Ground-state phase diagram of the Ising model on the double hcp lattice

The infinite double hcp lattice has sites (0,0,0), (0,0,2) of type A and (0,1,−1), (1,0,1) of type B, repeated with periods (1,1,0), (−1,2,0) and (0,0,4), with metric R² = x² + xy + y² + 2z². Each site has a spin σ = ±1, and H = Σ J σᵢσⱼ, counting each pair once, with couplings labelled by symmetry class.

class | R² | example | pairs per site
1 | 3 | (0,0,0) to (1,0,1), A–B | 3
1′ | 3 | (0,0,0) to (1,1,0), A–A | 3/2
1″ | 3 | (1,0,1) to (0,2,1), B–B | 3/2
3 | 8 | (0,0,0) to (0,0,2), A–A | 1/2

Bound the ground-state energy per site, E₀, for all real J₁, J₁′, J₁″ and J₃.

With spatial averages C = ⟨σᵢσⱼ⟩, the energy per site is E = 3J₁C₁ + (3/2)J₁′C₁′ + (3/2)J₁″C₁″ + (1/2)J₃C₃. An inequality that holds in every state of a small cluster can be averaged over all the cluster's symmetry images. That makes it a linear constraint on these moments in any configuration, periodic or not. Below, a, b, c, … are the values on a cluster's sites, in order, and brackets give the classes of their pairs.

On the triangle a (0,0,0), b (1,0,1), c (0,0,2) [ab, bc in class 1; ac in 3], ⟨(a−b+c)²⟩ = 3 − 4C₁ + 2C₃ ≥ 1, as the sum is odd, so L₁ = 1 − 2C₁ + C₃ ≥ 0.
On the equilateral triangle a (0,0,0), b (1,1,0), c (1,0,1) [ac, bc in 1; ab in 1′], (a+b−c)² ≥ 1 gives L₂ = 1 − 2C₁ + C₁′ ≥ 0.
On (1,0,1), (2,1,1), (0,2,1) [all pairs in class 1″], (a+b+c)² ≥ 1 gives L₃ = 1 + 3C₁″ ≥ 0.
On (2,−1,0), (0,0,0), (1,1,0) [all pairs in class 1′], (a+b+c)² ≥ 1 gives L₄ = 1 + 3C₁′ ≥ 0.
On the sites of L₁, (a+b+c)² ≥ 1 gives L₅ = 1 + 2C₁ + C₃ ≥ 0.
On the sites of L₂, (a+b+c)² ≥ 1 gives L₆ = 1 + 2C₁ + C₁′ ≥ 0.
On the triangular bipyramid a (0,0,0), b (0,−1,1), c (1,0,1), d (−1,1,1), e (0,0,2) [ab, ac, ad, be, ce, de in 1; bc, bd, cd in 1″; ae in 3], ⟨(b+c+d−a−e)²⟩ = 5 − 12C₁ + 6C₁″ + 2C₃ ≥ 1, so L₇ = 2 − 6C₁ + 3C₁″ + C₃ ≥ 0.
On the sites of L₇, ⟨(a+b+c+d+e)²⟩ = 5 + 12C₁ + 6C₁″ + 2C₃ ≥ 1, so L₈ = 2 + 6C₁ + 3C₁″ + C₃ ≥ 0.

These, with the obvious 1 − C₁′ ≥ 0, 1 − C₁″ ≥ 0 and 1 − C₃ ≥ 0, enclose a polytope with 16 vertices. As E is linear, its least value at a vertex bounds E₀ from below.

vertex | k with Lₖ = 0 | C₁ | C₁′ | C₁″ | C₃ | E
I | 1, 2, 7 | 1 | 1 | 1 | 1 | (6J₁ + 3J₁′ + 3J₁″ + J₃)/2
II | 1, 5 | 0 | 1 | 1 | −1 | (3J₁′ + 3J₁″ − J₃)/2
III | 5, 6, 8 | −1 | 1 | 1 | 1 | (3J₁′ + 3J₁″ + J₃ − 6J₁)/2
IV | 2, 3, 4, 7 | 1/3 | −1/3 | −1/3 | 1 | (2J₁ − J₁′ − J₁″ + J₃)/2
V | 1, 3, 5, 7, 8 | 0 | 1 | −1/3 | −1 | (3J₁′ − J₁″ − J₃)/2
VI | 1, 4, 5 | 0 | −1/3 | 1 | −1 | (3J₁″ − J₁′ − J₃)/2
VII | 1, 3, 4, 5, 7, 8 | 0 | −1/3 | −1/3 | −1 | (−J₁′ − J₁″ − J₃)/2
VIII | 3, 4, 6, 8 | −1/3 | −1/3 | −1/3 | 1 | (J₃ − 2J₁ − J₁′ − J₁″)/2
IX | 3, 7 | 1/3 | 1 | −1/3 | 1 | (2J₁ + 3J₁′ − J₁″ + J₃)/2
X | 2, 4 | 1/3 | −1/3 | 1 | 1 | (2J₁ − J₁′ + 3J₁″ + J₃)/2
XI | 1, 2, 4 | 1/3 | −1/3 | 1 | −1/3 | (6J₁ − 3J₁′ + 9J₁″ − J₃)/6
XII | 3, 8 | −1/3 | 1 | −1/3 | 1 | (3J₁′ + J₃ − 2J₁ − J₁″)/2
XIII | 4, 6 | −1/3 | −1/3 | 1 | 1 | (3J₁″ + J₃ − 2J₁ − J₁′)/2
XIV | 4, 5, 6 | −1/3 | −1/3 | 1 | −1/3 | (9J₁″ − 6J₁ − 3J₁′ − J₃)/6
XV | 1, 2, 4, 7 | 1/3 | −1/3 | 1/9 | −1/3 | (6J₁ − 3J₁′ + J₁″ − J₃)/6
XVI | 4, 5, 6, 8 | −1/3 | −1/3 | 1/9 | −1/3 | (J₁″ − 6J₁ − 3J₁′ − J₃)/6

Periodic structures realize these:
I: σ = +1 everywhere.
II: σ = −1 only where z ≡ 1, 2 mod 4 (4-site cell).
III: σ = +1 on type A and σ = −1 on type B.
IV: σ = −1 only where x + y + z ≡ 0 mod 2 (8-site cell).
V: σ = −1 only where 4x + 4y + z ≡ 1, 2, 3, 6 mod 8 (8-site cell).
VI: σ = −1 only where 2x − 2y + 3z ≡ 0, 5, 11 mod 12 (8-site cell).
VII: σ = −1 only where 2x + 2y + z ≡ 0, 3 mod 4 (8-site cell).
VIII: σ = −1 only where x + y ≡ 0 mod 2 (8-site cell).
IX: σ = −1 only where 2y + 3z ≡ 1 mod 6 (12-site cell).
X: σ = +1 only where 2x + 3z ≡ 0 mod 6 (12-site cell).
XI: σ = +1 only where 4x + 3z ≡ 0, 2 mod 12 (12-site cell).
XII: σ = −1 only where 2x + 2y + 3z ≡ 1, 3 mod 6 (12-site cell).
XIII: σ = −1 only where 2x + 3z ≡ 0, 2 mod 6 (12-site cell).
XIV: σ = −1 only where 4x + 3z ≡ 0, 2, 4, 10 mod 12 (12-site cell).
XV: σ = −1 only at (0,0,0), (−1,2,0), (2,2,0), (0,−1,1), (1,0,1), (−1,1,1), (0,0,2), (1,1,2), (1,4,2), (1,−1,3), (−1,0,3), (0,1,3), with periods (3,−3,0), (3,3,0), (0,0,4) (24-site cell).
XVI: σ = −1 only at (0,0,0), (−1,2,0), (2,2,0), (2,1,1), (0,2,1), (1,3,1), (0,0,2), (1,1,2), (1,4,2), (2,0,3), (1,2,3), (0,4,3), with periods (3,−3,0), (3,3,0), (0,0,4) (24-site cell).

As all 16 are realized, the bound is always exact. A realized vertex is a ground state wherever no adjacent vertex (in brackets) is lower, for example:
XIV: 3J₁′ + J₃ ≥ 3J₁ (III), 3J₁ ≥ J₃ (VI), J₃ ≥ 0 (XIII), J₁″ ≤ 0 (XVI).
XV: 3J₁ + 3J₁′ + 2J₁″ + J₃ ≥ 0 (I), J₃ ≥ J₁″ (IV), 3J₁ + 2J₁″ + J₃ ≤ 0 (VII), J₁″ ≥ 0 (XI).
XVI: 3J₁′ + 2J₁″ + J₃ ≥ 3J₁ (III), 3J₁ ≥ 2J₁″ + J₃ (VII), J₃ ≥ J₁″ (VIII), J₁″ ≥ 0 (XIV).

The last table starts from the box in which each moment has its own range, and admits the Lₖ by cluster size. It counts the region's vertices and those that a structure realizes. The searches whose results were kept took 0.7 s.

inequalities | vertices | realized | relative volume
none | 16 | 2 | 6.28
up to 3 sites | 16 | 12 | 1.19
up to 5 sites | 16 | 16 | 1.00